Heat-bath dynamics of sequences of 3 letters with forbidden neighbours

Each site of an infinite chain holds one of a, b, c. There may be no string bb, cb or cc. A configuration's weight has a factor 2 for each b and 2 for each c. At rate 1 each site is redrawn given all the others. Bound the generator's gap Δ in equilibrium.

All bounds are rounded outwards (lower ones down, upper ones up). The percentage width comes from the printed bounds, as does the percentage after “at least”, which is rounded down.

Minus the generator is H = Σhᵢ, with projectors hᵢ = 1 − (conditional average over site i). In each context, with a dot for that site, the odds of a:b:c are
1:2:2 in a·a
1:2:0 in a·c
1:0:2 in b·a
Elsewhere its value is forced.
The moves connect all fillings of 2 or more sites, so only constants are invariant.

Path coupling gives Δ ≥ κ if a one-site difference between two copies always heals faster, by κ, than it spreads. The same update rule extends to forbidden configurations, so the copies may pass through those. The difference heals at rate 1, and spreads at the total variation by which it shifts a neighbour's law. When the site beyond is a, b, c, that is:
difference | left | right | worst total
a/b | 4/5, 2/3, 0 | 2/5, 0, 2/3 | 22/15
a/c | 2/5, 2/3, 0 | 4/5, 0, 2/3 | 22/15
b/c | 2/3, 0, 0 | 2/3, 0, 0 | 4/3
So κ = 1 − 22/15 = −7/15, which fails.

H² is H plus anticommutators, and only nearby ones can be negative. They obey {hᵢ,hⱼ} ≥ −c(hᵢ + hⱼ), with c the largest canonical correlation below 1 between the two sites, given the rest. The leading cases, one for each nonzero value:
context | joint weights | c²
a··a | [[1,2,2], [2,0,4], [2,0,0]] | 225x² − 124x + 16 = 0, x = (62 + 2√61)/225
a··c | [[1,2,0], [2,0,0], [2,0,0]] | 8/15
b··c | [[1,2,0], [0,0,0], [2,0,0]] | 4²/(3·2·3·2) = 4/9
So c ≤ 0.731: H² ≥ (1 − 2c)H has coefficient −0.462 and fails.

The transfer matrix on a, b, c is [[1,2,2], [1,0,2], [1,0,0]]. From x³ − x² − 4x − 4 = 0 its top eigenvalue is 2.875, with left vector (1, 0.6956, 1.180) and right (1, 0.5898, 0.3478). Unrounded, these give P(aa) = 0.19105, P(ab) = 0.22535, P(ac) = 0.13290, P(ba) = 0.13290, P(bc) = 0.09245, P(ca) = 0.22535.

Upper bounds. A test function Σₓe^(ikx)uₓ gives Δ ≤ f/S, its Dirichlet form over its variance, per site. Below, [w] is 1 where the string w occurs and 0 elsewhere. For u = [a] at k = π, f sums probability × rate × |change|² over one direction of each move that contributes: (b→a)a 0.133 × 1/5 × 1; (b→a)c 0.0924 × 1/3 × 1; a(c→a) 0.133 × 1/5 × 1; b(c→a) 0.0924 × 1/3 × 1. S is the Fourier sum of the covariances at all distances, and both come from unrounded values. The best few distinct bounds from each length of string, with k the best multiple of π/2 or π/3 for each u:
u | mean | covariance at distance 0, 1, … | k | S | f | Δ ≤
[a] | 0.549 | 0.248, −0.111, 0.0305 | π | 0.5150 | 0.1148 | 0.223
[b] | 0.225 | 0.175, −0.0508, 0.00374 | π | 0.2575 | 0.1106 | 0.430
[a] − [b] | 0.324 | 0.670, −0.272, 0.0648 | π | 1.288 | 0.3401 | 0.265
[b] − [c] | 0 | 0.451, −0.0924, −0.0156 | 2π/3 | 0.6173 | 0.3274 | 0.531
[ab] | 0.225 | 0.175, −0.0508, 0.00374 | π | 0.2575 | 0.1106 | 0.430
[bc] | 0.0924 | 0.0839, −0.00855, −0.00855 | 2π/3 | 0.117 | 0.0616 | 0.527
[aba] | 0.133 | 0.115, −0.0177, 0.0145 | π | 0.1952 | 0.1106 | 0.567
[abc] | 0.0924 | 0.0839, −0.00855, −0.00855 | 2π/3 | 0.117 | 0.0616 | 0.527
Optimizing u on 2, 3, 4, 5, 6 sites (3, 7, 15, 32, 69 parameters, 0.06 s) gives Δ ≤ 0.208, 0.1858, 0.18496, 0.18477, 0.18473 at k = 5π/6.

Lower bounds. Let εₘ be the least nonzero level of m consecutive terms with the worst fixed boundary. Terms more than 1 apart commute, so their products are ≥ 0, and ‖h‖ ≤ 1. Squaring the block and adding its translates, as Knabe did, then gives Δ ≥ (mεₘ − 1)/(m − 1). Gosset and Mozgunov's weights j(m + 1 − j) on the terms give (ε₇ − 1/12) at m = 7. A semidefinite program also finds a γ for which H² − γH splits into positive m-term pieces and positive distant products, so Δ ≥ γ.
m | largest matrix | εₘ ≥ | that boundary | Knabe | Gosset–Mozgunov | unknowns in the program | γ | seconds
2 | 6 | 0.2697 | a…c | none | none | 5 | fails (≈ −0.22) | 0.01
3 | 13 | 0.1775 | b…c | none | none | 38 | 0.128 | 0.04
4 | 28 | 0.1931 | a…c | none | none | 210 | 0.1757 | 0.07
5 | 60 | 0.1908 | b…c | none | 0.0524 | 1041 | 0.1832 | 0.6
6 | 129 | 0.1901 | b…c | 0.0281 | 0.0860 | 4964 | 0.18444 | 19
7 | 277 | 0.1909 | a…c | 0.0560 | 0.107 | – | not run | 0.09

So 0.18444 ≤ Δ ≤ 0.18473, a width of 0.16% of the upper bound. The level ε₇ exceeds Δ by at least 3.3%.